Weighted clusters for the spin-1/2 ring-exchange model on a six-coordinated tetragonal net, J = (0.4, 1, 0.5), K = 0.1

Spins 1/2 sit on an infinite six-coordinated tetragonal net. Its 3D cell has four sites (A1 to A4), and A4(0,−1,1) is A4 shifted by (0,−1,1) cells. Each cell's twelve bonds form three symmetry classes:
class 1, J₁ = 0.4: A1–A4(0,−1,1), A1–A4(0,−1,−1), A2–A3(1,0,1), A2–A3(1,0,−1) (making chains)
class 2, J₂ = 1: A1–A2, A1–A3, A2–A4, A3–A4 (making squares)
class 3, J₃ = 0.5: A1–A2(0,0,−1), A1–A3(0,0,1), A2–A4(0,0,−1), A3–A4(0,0,1) (making chains)
H = Σ J Sᵢ·Sⱼ + K Σ R counts each bond once, with K = 0.1 and ħ = 1. Each cell has a term R on the ring A1–A2–A4–A3. It is the cyclic permutation of the four spins plus its inverse. Bound the ground-state energy per site, e.

Bounds are rounded outwards (lower ones down, upper ones up). Unless stated otherwise, gaps and percentages come from the printed numbers.

Let c₁, c₂, c₃ be the means of ⟨S·S⟩ over each class and r that of ⟨R⟩ over the rings. Then e = 0.4 c₁ + c₂ + 0.5 c₃ + 0.025 r. One bond has S·S = −3/4, 1/4 at total spin 0, 1, with levels −0.3, 0.1 in class 1; −0.75, 0.25 in class 2; −0.375, 0.125 in class 3. R lies between −2 and 2. Term by term, e ≥ −0.3 − 0.75 − 0.375 − (1/4) × 0.2 = −1.4750.

Any state bounds e from above. These repeat a unit along the given cell vectors, perhaps with commuting or disjoint gates on top, so that interval arithmetic can evaluate them on the infinite lattice.
optimized unit | repeated by | e ≤
eight unentangled spins | (1,1,0) (1,−1,0) (0,0,1) | −0.475 + 10⁻⁶
two 12-site clusters | (1,1,0) (1,−1,0) (0,0,3) | −0.5676
two 12-site clusters joined by six 4-site gates | (1,1,0) (1,−1,0) (0,0,3) | −0.5783

For Anderson's cluster bound, spread one cell's total couplings, 1.6 for c₁, 4 for c₂, 2 for c₃ and 0.1 for r, over the matching terms in a cluster, to make an operator W. Averaged over its symmetry copies, ⟨W⟩ = 4e in the ground state, so e ≥ λ/4 for its lowest eigenvalue λ. The weights can be tuned, and other terms added with weights that cancel over equivalent places, since neither changes that average. These are five of 35 clusters tried with tuned weights, each the best trade-off of bound and simplicity in its size range, except IV, picked as a weaker contrast:
I, a hexagon with three of its 21 neighbours: A1, A2, A4, A2(0,0,1), A3(1,0,0), A2(0,0,−1), A3, A1(0,0,−1), A4(0,0,1)
II, A1 with its six neighbours and four further sites: A1, A2, A3, A4, A2(0,0,−1), A3(0,0,1), A4(0,−1,1), A4(0,−1,−1), A1(0,0,1), A1(0,0,−1), A4(0,−1,0)
III, a hexagon with seven of its 21 neighbours: A1, A2, A4, A2(0,0,1), A3(1,0,0), A2(0,0,−1), A3, A1(0,0,−1), A4(0,0,1), A1(0,0,1), A4(0,0,−1), A3(1,0,1), A3(1,0,−1)
IV, a hexagon with six of its 22 neighbours and one further site: A1, A2(0,0,−1), A4(0,0,−1), A1(0,1,0), A4(0,0,1), A3(0,0,1), A2, A3, A4, A2(0,0,1), A3(0,0,−1), A4(0,0,2), A4(0,0,−2)
V, a class-2 square with eight of its 16 neighbours and four further sites: A1, A2, A4, A3, A1(0,0,1), A1(0,0,−1), A2(0,0,1), A2(0,0,−1), A3(0,0,1), A3(0,0,−1), A4(0,0,1), A4(0,0,−1), A1(0,1,0), A2(−1,0,0), A3(1,0,0), A4(0,−1,0)

The table has certified lower bounds on e, with the number of free weights in brackets. The gap is from a row's best bound to the best trial state's energy, relative to 0.5846, that state's depth below the infinite-temperature energy 0.00625.
cluster | sites | bonds by class | equal weights | tuned weights | added pair terms | added four-site terms | gap | seconds
I | 9 | 2+6+4 | −0.7377 | −0.7278 (3) | −0.7182 (7) | −0.7174 (25) | 24% | 0.3
II | 11 | 4+6+4 | −0.7018 | −0.6445 (4) | −0.6365 (13) | −0.6363 (57) | 9.9% | 6
III | 13 | 4+8+6 | −0.6649 | −0.6381 (6) | −0.6245 (23) | not run | 7.9% | 2
IV | 13 | 2+8+8 | −0.7064 | −0.6828 (6) | −0.6675 (22) | not run | 15% | 3
V | 16 | 8+12+8 | −0.6623 | −0.6614 (2) | −0.6612 (3) | not run | 14% | 22
On III, tuned weights close 31% of the gap from −0.6649 and added pair terms 16%. The 13 sites of III beat the 16 of V by 0.0367.

Number the sites of III from 1 to 13. Each row's terms share its weight evenly.
for | terms | equal weight | mean in a ground state of that W | tuned weight
c₁ | 2–12, 2–13 | 0.8 | −0.361 | 1.5
c₁ | 4–5, 5–6 | 0.8 | −0.332 | 0.1
c₂ | 1–2, 2–3 | 1 | −0.298 | 2.7
c₂ | 1–7, 3–7 | 1 | −0.368 | 1
c₂ | 4–9, 6–8 | 1 | −0.412 | 0.1
c₂ | 4–10, 6–11 | 1 | −0.414 | 0.2
c₃ | 1–6, 3–4 | 2/3 | −0.287 | 0.2
c₃ | 2–10, 2–11 | 2/3 | −0.290 | 1.5
c₃ | 7–8, 7–9 | 2/3 | −0.336 | 0.3
r | 1–2–3–7 | 0.1 | −0.042 | 0.1
Equal weights let c₂ be −0.414 on 4–10 but −0.298 on the equivalent 1–2. Tuning gives these two terms the weights 0.10 and 1.4, and both means become −0.374 in a mixture of the tuned W's lowest states. For total Sᶻ = 1/2, 3/2, 5/2, 7/2, 9/2, W's lowest levels are −2.5532, −2.5532, −2.5532, −2.4074, −2.2254, and no other sector goes below the least of them. With these rounded weights, interval Cholesky factorization proves W ≥ −2.5532, so e ≥ −0.6383. The table's −0.6381 comes from a separate certificate, with the weights tuned to seven decimals.

That optimum still tells apart operators that the lattice makes equivalent. Added terms equalize the sets (a), (b) and (c) in turn, each the best of up to four tried, using six of the 17 further free weights.
set | added terms | mean just before its turn | weight
(a) | S·S on 1–5, 3–5 | 0.209 | −0.83
(a) | S·S on 8–13, 9–12 | 0.237 | 0.248
(a) | S·S on 10–12, 11–13 | 0.245 | 0.582
(b) | S·S on 1–3 | 0.249 | 1.413
(b) | S·S on 2–7 | 0.232 | −1.583
(b) | S·S on 8–11, 9–10 | 0.240 | 0.17
(c) | S·S on 1–4, 3–6 | −0.212 | −0.004
(c) | S·S on 2–8, 2–9 | −0.201 | 0.314
(c) | S·S on 7–10, 7–11 | −0.256 | −0.31
The ten earlier weights are now 1.594, 0.006, 3.045, 0.951, 0.002, 0.002, 0.001, 1.678, 0.321, 0.1. With this rounding, W ≥ −2.5104, so e ≥ −0.6276, a gain of 0.0107. With unrounded weights, the three steps bring 40%, 38% and 22% of the gain. The table's −0.6245 comes from a separate certificate, with all 23 free weights tuned to seven decimals.

The best lower bound is the table's entry for III with added pair terms, whose certificate isn't printed. So −0.6245 ≤ e ≤ −0.5783, which is 0.1033 to 0.1495 below the unentangled state's −0.475. Diagonalizing 20 sites with periods (1,0,1) (0,1,2) (0,1,−3) gives an uncertified −0.4746, which the upper bound rules out for the infinite lattice.
uncertified mean | optimum of cluster III | best trial state | difference × coefficient in e
c₁ | −0.2874 | −0.2071 | 0.0321
c₂ | −0.3696 | −0.3664 | 0.0032
c₃ | −0.2926 | −0.2726 | 0.0100
r | 0.2593 | 0.2860 | 0.0007
The last column adds up to 0.0460, which differs from cluster III's gap of 0.0462 owing to rounding.

Retuning cluster III, without added terms, at other values of K gives these bounds, beside its uncertified means:
K | e ≥ | c₁ | c₂ | c₃ | r
−0.5 | −0.8121 | −0.15 | −0.47 | −0.14 | 1.66
−0.3 | −0.7340 | −0.19 | −0.45 | −0.19 | 1.44
−0.1 | −0.6717 | −0.25 | −0.42 | −0.24 | 1.01
0.3 | −0.6436 | −0.32 | −0.32 | −0.31 | −0.50
0.5 | −0.6849 | −0.29 | −0.29 | −0.29 | −1.10
0.9 | −0.8510 | −0.24 | −0.25 | −0.18 | −1.85
Used as a trial state at another K, the original ground state has energy e + (0.25 r)(K − 0.1), which can't be below that row's bound. Since e ≤ −0.5783, K = 0.5 gives r ≥ (−0.6849 + 0.5783)/0.1 ≥ −1.066 and K = −0.3 gives r ≤ (−0.7340 + 0.5783)/(−0.1) ≤ 1.557.